A quantum dot of 22 unit cubes in four layers

Layer 1:
· · · · ·
· · A B ·
· · · · ·
· C · · ·

Layer 2:
· · · · ·
· D E F G
H I J K ·
· L M · ·

Layer 3:
· N · · ·
· O P Q ·
R S T · ·
· · U · ·

Layer 4:
· · · · ·
· V · · ·
· · · · ·
· · · · ·

Layers are stacked along z, with x to the right and y up the page. Bound the lowest eigenvalue λ of the continuum −∇² in the union of A to V, with ψ = 0 on its surface. How is the kinetic energy shared between the directions?

Bounds, including the ranges in percent, are rounded outwards (lower ones down, upper ones up). Gaps and those ranges come from the printed bounds.

Enlarging the dot lowers λ, so the enclosing 5×4×4 box gives λ ≥ π²(1/25 + 1/16 + 1/16) ≥ 1.628. The ball of the same volume 22, with a radius just under 1.7383, lies lower too (Faber–Krahn), so λ ≥ π²/1.7383² ≥ 3.266. Along a wall-to-wall chord of length ℓ, the kinetic energy is at least π²/ℓ² per unit probability. Summed over the axis-parallel chords through a point, 1/ℓ² is 1/16 + 1/9 + 1/9 = 41/144 in D and E; 1/9 + 1/9 + 1/9 = 1/3 in O and P; 1/16 + 1/9 + 1/4 = 61/144 in F, I and J; 1/9 + 1/9 + 1/4 = 17/36 in S and T; 1/9 + 1/4 + 1/4 = 11/18 in L and M; 1/9 + 1/9 + 1 = 11/9 in Q; and no less in A, B, C, G, H, K, N, R, U and V. So λ ≥ 41π²/144 ≥ 2.810.

A plane section, which costs at least its own lowest level (certified separately), can replace two of the chords. Each cube then pays for its section and for the chord normal to it.

normal | sections and their lower bounds | a cheapest cube | λ ≥
x | AEJMPTU 3.47; CDILNOSV 4.15; BFKQ 8.10; HR 12.33; G 19.73 | E: 3.47 + π²/16 | 4.08
y | ABDEFGOPQV 2.55; HIJKRST 3.49; CLMU 8.58; N 19.73 | D: 2.55 + π²/9 | 3.64
z | DEFGHIJKLM 2.55; NOPQRSTU 4.12; AB 12.33; C, V 19.73 | D: 2.55 + π²/9 | 3.64

The inscribed 2×2×2 box DEIJOPST gives λ ≤ 3π²/4 ≤ 7.403. A better trial state mixes the normalized ground states of four boxes, each extended by zero: u₁ on DEIJOPST (2×2×2, level 7.403), u₂ on ABEFPQ (2×1×3, level 13.44), u₃ on DEFIJK (3×2×1, level 13.44) and u₄ on EJMPTU (1×3×2, level 13.44). Where they overlap, (∫uᵢuⱼ, ∫∇uᵢ·∇uⱼ) is (0.154, 0.170) for u₁u₂; (0.486, 2.94) for u₁u₃ and u₁u₄; (0.348, 1.63) for u₂u₃ and u₃u₄; (0.174, 0.812) for u₂u₄. These are rounded to the safe side, and ψ = 10u₁ + 2u₂ + u₃ + u₄ has ∫ψ² ≥ 134.384 and ∫|∇ψ|² ≤ 958.368, so λ ≤ 7.132.

Hersch's method gives each shared face its own number p, and adds p∫ψ² over that face to the energy on one side and −p∫ψ² on the other, which changes nothing in total. Each cube then separates into intervals with these Robin coefficients at their ends (∞ at walls), and λ is at least the lowest cube's level. The table gives each interval's two coefficients and its ground state, with rounded constants and coordinates measured within the cube, and adds up the exact levels, each rounded down.

cube | x ends: ground state | y | z | level ≥
A | (∞, 1): sin(2.03x) | (∞, ∞): sin(πy) | (∞, −2.9): sinh(2.88z) | 4.11 + 9.86 − 8.31 = 5.66
B | (−1, ∞): (1−x) | (∞, ∞): sin(πy) | (∞, −2.1): sinh(2.03z) | 9.86 − 4.12 = 5.74
C | (∞, ∞): sin(πx) | (∞, ∞): sin(πy) | (∞, −3.7): sinh(3.70z) | 9.86 + 9.86 − 13.66 = 6.06
D | (∞, −0.3): sin(1.35x) | (−0.4, ∞): sin(1.26(1−y)) | (∞, −0.1): sin(1.50z) | 1.82 + 1.59 + 2.26 = 5.67
E | (0.3, 1.1): cos(1.07x − 0.27) | (0.2, ∞): sin(1.69(1−y)) | (2.9, 0.1): sin(1.25z + 0.41) | 1.14 + 2.85 + 1.55 = 5.54
F | (−1.1, 3.7): sinh(0.898(1−x) + 0.25) | (0.9, ∞): sin(1.99(1−y)) | (2.1, 1.2): cos(1.58z − 0.93) | −0.81 + 3.97 + 2.48 = 5.64
G | (−3.7, ∞): sinh(3.70(1−x)) | (∞, ∞): sin(πy) | (∞, ∞): sin(πz) | −13.66 + 9.86 + 9.86 = 6.06
H | (∞, −2.7): sinh(2.67x) | (∞, ∞): sin(πy) | (∞, 0.3): sin(1.74z) | −7.16 + 9.86 + 3.03 = 5.73
I | (2.7, −0.2): sin(1.02x + 0.36) | (1.7, 0.4): cos(1.25y − 0.94) | (∞, 0.3): sin(1.74z) | 1.03 + 1.55 + 3.03 = 5.61
J | (0.2, 2.2): sin(1.22(1−x) + 0.51) | (1.5, −0.2): sin(0.829y + 0.50) | (∞, 0.5): sin(1.84z) | 1.49 + 0.68 + 3.37 = 5.54
K | (−2.2, ∞): sinh(2.14(1−x)) | (∞, −0.9): sin(0.542y) | (∞, ∞): sin(πz) | −4.58 + 0.29 + 9.86 = 5.57
L | (∞, −0.3): sin(1.35x) | (∞, −1.7): sinh(1.55y) | (3.7, ∞): sin(2.54(1−z)) | 1.82 − 2.42 + 6.45 = 5.85
M | (0.3, ∞): sin(1.74(1−x)) | (∞, −1.5): sinh(1.29y) | (∞, 1.1): sin(2.06z) | 3.03 − 1.66 + 4.24 = 5.61
N | (∞, ∞): sin(πx) | (−3.7, ∞): sinh(3.70(1−y)) | (∞, ∞): sin(πz) | 9.86 − 13.66 + 9.86 = 6.06
O | (∞, 0.3): sin(1.74x) | (−0.4, 3.7): sin(0.916(1−y) + 0.24) | (0.1, 3.7): sin(1.31(1−z) + 0.34) | 3.03 + 0.83 + 1.70 = 5.56
P | (−0.3, 2): sin(0.831(1−x) + 0.39) | (0.1, ∞): sin(1.63(1−y)) | (−0.1, ∞): sin(1.50(1−z)) | 0.68 + 2.66 + 2.26 = 5.60
Q | (−2, ∞): sinh(1.92(1−x)) | (∞, ∞): sin(πy) | (−1.2, ∞): sinh(0.790(1−z)) | −3.67 + 9.86 − 0.63 = 5.56
R | (∞, −2.5): sinh(2.46x) | (∞, ∞): sin(πy) | (−0.3, ∞): sin(1.35(1−z)) | −6.08 + 9.86 + 1.82 = 5.60
S | (2.5, −0.4): sin(0.797x + 0.31) | (∞, 0.4): sin(1.79y) | (−0.3, ∞): sin(1.35(1−z)) | 0.63 + 3.20 + 1.82 = 5.65
T | (0.4, ∞): sin(1.79(1−x)) | (2, −0.1): sin(1.01y + 0.47) | (−0.5, ∞): sin(1.17(1−z)) | 3.20 + 1.01 + 1.35 = 5.56
U | (∞, ∞): sin(πx) | (∞, −2): sinh(1.92y) | (−1.1, ∞): sinh(0.553(1−z)) | 9.86 − 3.67 − 0.31 = 5.88
V | (∞, ∞): sin(πx) | (∞, ∞): sin(πy) | (−3.7, ∞): sinh(3.70(1−z)) | 9.86 + 9.86 − 13.66 = 6.06

Hence λ ≥ 5.54, set by E and J, which beats the planes' 4.08. Subdividing tightens this. Each row below uses the optimal p on its grid for the lower bound, and Rayleigh–Ritz with piecewise triquadratic functions for the upper one. Graded parts grow as 1:3:5 from both ends.

parts per side | numbers p | functions | lower | upper | gap/upper | time
1 | 32 | 67 | 5.61 | 6.35 | 12% | 10 ms
2 equal | 392 | 919 | 5.80 | 6.22 | 6.8% | 50 ms
4 equal | 3680 | 9199 | 5.96 | 6.17 | 3.4% | 0.6 s
4 graded | 3680 | 9199 | 6.02 | 6.16 | 2.3% | 0.7 s
6 graded | 13032 | 33287 | 6.078 | 6.147 | 1.1% | 8.7 s

Let T be the ground state's kinetic energy along one axis. Multiplying that term by t is the same as dividing lengths along the axis by √t, and the new level is at most 6.147 + (t − 1)T.

axis | t | lower | upper | hence
x | 0.64 | 5.38 | 5.51 | T ≤ 2.14
x | 1.44 | 6.68 | 6.85 | T ≥ 1.21
y | 0.64 | 5.24 | 5.37 | T ≤ 2.52
y | 1.44 | 6.82 | 6.98 | T ≥ 1.52
z | 0.64 | 5.10 | 5.23 | T ≤ 2.91
z | 1.44 | 7.05 | 7.21 | T ≥ 2.05

With 6.078 ≤ λ ≤ 6.147, T is 19% to 36% of λ along x (the best trial state has 27.3%), 24% to 42% of λ along y (the best trial state has 32.6%) and 33% to 48% of λ along z (the best trial state has 40.1%).